Delsarte–Yudin and Cohn–Woo three-point bounds for 43 particles on the sphere S¹⁰ with the exponential repulsion exp(−3r)

N = 43 classical particles lie on the unit sphere in ℝ¹¹, and r is the chord between two. The energy E sums exp(−3r) over all 903 pairs, and E₀ is its minimum.

Bounds are rounded outwards (lower ones down, upper ones up). The percentages that pairs and triples leave or close come from the printed bounds.

Write exp(−3r) as f(t), with t = x·y = 1 − r²/2. The zonal polynomials of S¹⁰ are P₁ = t, P₂ = (11t² − 1)/10, P₃ = (13t³ − 3t)/10, P₄ = (65t⁴ − 26t² + 1)/40, … By the addition theorem, each structure factor S_k = 1 + (2/43) Σ_pairs P_k(t) is a sum of squares. For h = Σ c_k P_k,
E = 924.5 c₀ − 21.5 h(1) + Σ_pairs (f − h) + 21.5 Σ_(k≥1) c_k S_k,
so E₀ ≥ 924.5 c₀ − 21.5 h(1) if h ≤ f and c₁, c₂, … ≥ 0.

Where should h touch f? The uniform moments are ⟨t^j⟩ = 0, 1/11, 0, 3/143, … If S₁ to S_m vanished, a particle's 42 partners would have Σ t^j = 43⟨t^j⟩ − 1 = −1, 32/11, −1, −14/143, … up to j = m. Rule m, the Gauss or Radau quadrature for these sums, puts w partners at each root t of a polynomial. As f's derivatives are nonnegative, its Hermite interpolant there is an h ≤ f. Each has c_k ≥ 0, and proves E₀ ≥ 21.5 Σ w f. The last column is the rule's own 1 + Σ w P_(m+1)(t), which no real configuration can make negative. All entries are calculated from the unrounded t and w.
m | polynomial | t (w) | f(t) | lower bound | S_(m+1)
1 | 42t + 1 | −0.024 (42) | 0.01367 | 12.34 | −3.2
2 | (t + 1)(451t − 21) | −1 (2.82), 0.047 (39.18) | 0.002479, 0.01588 | 13.526 | −2.4
3 | 341t² + 110t − 21 | −0.457 (11.25), 0.135 (30.75) | 0.005967, 0.01932 | 14.2174 | 0.97
At m = 4 the rule needs w = −3.6 at t = −1. Rule 3 has S₅ = 1.7, S₆ = 0.95, S₇ = 0.71, S₈ = 1.1, S₉ = 1.1, and nothing negative up to k = 16, so by duality those degrees add nothing.

For an explicit h of degree 3, round the nodes to −0.45, −0.45, 0.15, 0.15 (doubled where h is tangent). Calculated unrounded and shown to 7 decimals, f's divided differences are
order 0: 0.0060432, 0.0060432, 0.02001, 0.02001
order 1: 0.0106461, 0.023278, 0.046041
order 2: 0.0210531, 0.0379383
order 3: 0.028142
h = 0.0060432 + 0.0106461(t + 0.45) + 0.0210531(t + 0.45)² + 0.028142(t + 0.45)²(t − 0.15)
= 0.0142424 + 0.0314935t + 0.0421596t² + 0.028142t³
= 0.0180751 + 0.0379878 P₁ + 0.0383269 P₂ + 0.0216477 P₃.
Here f − h = (t + 0.45)²(t − 0.15)² f⁽⁴⁾(ξ)/24 ≥ 0, h(1) = 0.116038 and E₀ ≥ 14.215.

Could real particles follow rule 3? Call its shells A, B. The polynomials ℓ_a = Σ ℓ_ak P_k that are 1 on shell a and 0 on the others are 0.2275 − 1.6894 P₁, 0.7725 + 1.6894 P₁. Sums of their products would be uniform averages, so a pair in shell c, at t, would carry 43 Σ ℓ_ak ℓ_bk P_k(t)/n_k − ℓ_a(1)δ_bc − ℓ_b(1)δ_ac triangles with the other sides a and b, where n_k = 1, 11 counts harmonics. The table uses the unrounded t and ℓ.
ab on c | Gram determinant | count
AA on A | 0.182 | 0.048
AB on A | 0.62 | 10.197
BB on A | 0.738 | 20.558
AA on B | 0.62 | 3.728
AB on B | 0.738 | 7.517
BB on B | 0.95 | 22.238
The counts aren't all integers. About one particle, each of its B partners would see others at azimuthal cosines −0.484 (×7.517), 0.119 (×22.238), so (from the unrounded values) their structure factors on S⁹ would start 0, 0, 0.25, 1.1, 1.55, 0.88.

For three distinct particles x, y, z let u = x·y, v = x·z, p = y·z − uv and q = (1 − u²)(1 − v²). The zonal polynomials of the azimuths about x become Q₀ = 1, Q₁ = p, Q₂ = (10p² − q)/9, Q₃ = (4p³ − pq)/3, Q₄ = (56p⁴ − 24p²q + q²)/33, Q₅ = (224p⁵ − 140p³q + 15pq²)/99, … Averaged over triples, M_k[i, j] = 41⟨u^i v^j Q_k⟩ + ⟨u^(i+j) (1 − u²)^k⟩ is positive semidefinite, by the same addition theorem, and the Gram determinant requires q ≥ p². A semidefinite program adds this up to total degree D, and interval arithmetic verifies its bound.
D | moments | nearest shells t (w) with w > 0.06, uncertified | lower bound | seconds
6 | 22 | −0.46 (11.2), 0.13 (30.8) | no gain | 0.2
8 | 40 | −0.46 (11.2), 0.13 (30.8) | no gain | 0.4
10 | 66 | −0.46 (11.2), 0.13 (30.8) | no gain | 0.7
12 | 101 | −0.46 (11.2), 0.13 (30.8) | no gain | 1.7

The best of 1000 numerical descents has, numerically, 4 kinds of site (24 + 16 + 2 + 1), with t from −0.786 to 0.236. Its verified energy gives 14.2174 ≤ E₀ ≤ 14.2512. Random positions average 17.400, so the correlation energy (the amount that the upper bound saves) is 3.149. Pairs alone leave 1.1% of the correlation energy. Triples close 0% of that at D = 6, 0% at D = 8, 0% at D = 10 and 0% at D = 12, leaving 1.1%.